Rydberg blockade on a king's graph with vacancies (54 atoms), at detuning Δ = 1

54 atoms sit on a square grid of spacing 1 (dots are empty):
  1  2  3  4  5  6  .  7
  8  9 10 11 12 13 14 15
 16  . 17 18 19 20  . 21
 22  . 23 24 25 26 27 28
 29 30 31  . 32 33 34 35
 36 37 38 39  .  . 40 41
 42 43 44 45 46 47 48 49
 50 51  .  . 52  . 53 54
A radius of 1.6 blockades 146 pairs. No such pair may be doubly excited. In units of half the Rabi frequency, H = −Σ σˣᵢ − Δk on the allowed configurations, where k counts excited atoms and Δ = 1. Bound the lowest energy E₀.

Bounds, including those on Hψ/ψ, ⟨k⟩ and the cliques' levels, are rounded outwards (lower ones down, upper ones up). Widths come from the printed bounds.

Keeping the blockade only inside the cliques {1,2,8,9}, {3,4,10,11}, {5,6,12,13}, {7,14,15}, {16,22}, {17,18,23,24}, {19,20}, {21,27,28}, {25,26,32,33}, {29,30,36,37}, {31}, {34,35,40,41}, {38,39,44,45}, {42,43,50,51}, {46,47,52}, {48,49,53,54} enlarges the space, which can only lower the energy. Each clique is then a superatom whose drive grows as √size, with lowest level −(1 + √(1 + 4×4))/2 > −2.562, −(1 + √(1 + 4×3))/2 > −2.303, −(1 + √(1 + 4×2))/2 = −2 and −(1 + √(1 + 4×1))/2 > −1.619, so E₀ ≥ −10×2.562 − 3×2.303 − 2×2 − 1.619 = −38.148. Keeping it inside the larger parts {1…27} and {28…54}, with 24,273 and 26,455 states, certified diagonalization gives E₀ ≥ −16.786 − 17.166 = −33.952.

Off-diagonal elements are ≤ 0, so E₀ ≥ min Hψ/ψ for any ψ > 0 (Barta). The N(k) configurations with k excitations leave at most F(k) atoms free to be excited. Take ψ = 0.72ᵏ. Then Hψ/ψ (last column) is lowest for an excited set that leaves the most free:
k | N | F | −k/0.72 − k − 0.72F ≥
0 | 1 | 54 | −38.88
1 | 54 | 51 | −39.11
2 | 1285 | 48 | −39.34
3 | 17,812 | 45 | −39.57
4 | 160,231 | 42 | −39.8
5 | 986,813 | 38 | −39.31
6 | 4,279,674 | 34 | −38.82
7 | 13,248,324 | 31 | −39.05
8 | 29,380,391 | 28 | −39.28
9 | 46,482,611 | 24 | −38.78
10 | 51,878,933 | 21 | −39.01
11 | 40,086,347 | 18 | −39.24
12 | 20,835,189 | 15 | −39.47
13 | 6,968,864 | 12 | −39.7
14 | 1,396,345 | 8 | −39.21
15 | 147,404 | 4 | −38.72
16 | 6131 | 0 | −38.23
So this ψ gives E₀ ≥ −39.80. From above, ψ = 0.7ᵏ weights the rows by N×0.49ᵏ ≈ 1, 26.5, 309, 2096, 9237, 27,875, 59,236, 89,853, 97,640, 75,693, 41,395, 15,673, 3992, 654, 64.2, 3.32, 0.0677. The unrounded weights give ⟨k⟩ ≥ 7.725, so E₀ ≤ −(1 + 2/0.7)⟨k⟩ ≤ −29.79.

Now let ψ be any function of k. Barta gives E₀ ≥ −39.19 if every ratio r(k) = ψ(k+1)/ψ(k) has F(k)r(k) ≤ 39.19 − k − k/r(k−1). Rounding each down:
  r(0) = 39.19/54 → 0.7257
  r(1) = (39.19 − 1 − 1/0.7257)/51 → 0.7218
  r(2) = (39.19 − 2 − 2/0.7218)/48 → 0.717
  r(3) = (39.19 − 3 − 3/0.717)/45 → 0.7112
  then 0.7039, 0.7128, 0.7286, 0.7284, 0.7216, 0.7382, 0.7449, 0.7457, 0.7398, 0.7181, 0.7117, 0.7784
and finally 39.19 − 16 − 16/0.7784 ≈ 2.6 ≥ 0. This is a tridiagonal eigenproblem with squared off-diagonals (k+1)F(k) = 54, 102, 144, 180, 210, 228, 238, 248, 252, 240, 231, 216, 195, 168, 120, 64. Rayleigh's upper bound replaces F(k) by its mean (k+1)N(k+1)/N(k), giving 54, 95.2, 125, 144, 154, 156, 152, 142, 128, 112, 93.5, 74.8, 56.5, 39.3, 23.8, 10.6.

Barta's and Rayleigh's bounds, each optimized separately, with parameters counted after symmetry and widths relative to the 13.86 that driving provably gains below −16:
  ψ(k), from the two tridiagonal eigenvalues (16 parameters): [−39.19, −29.86], 67%
The larger parts do better from below, and narrow that to [−33.952, −29.86], 30%.

Elsewhere ψ(k) gives [−11.61, −10.42] at Δ = −4, [−29.81, −23.18] at Δ = 0, [−50.63, −39.30] at Δ = 2 and [−323.17, −320.53] at Δ = 20. For large Δ the ends approach −16Δ − 64/Δ and −16Δ − 10.6/Δ.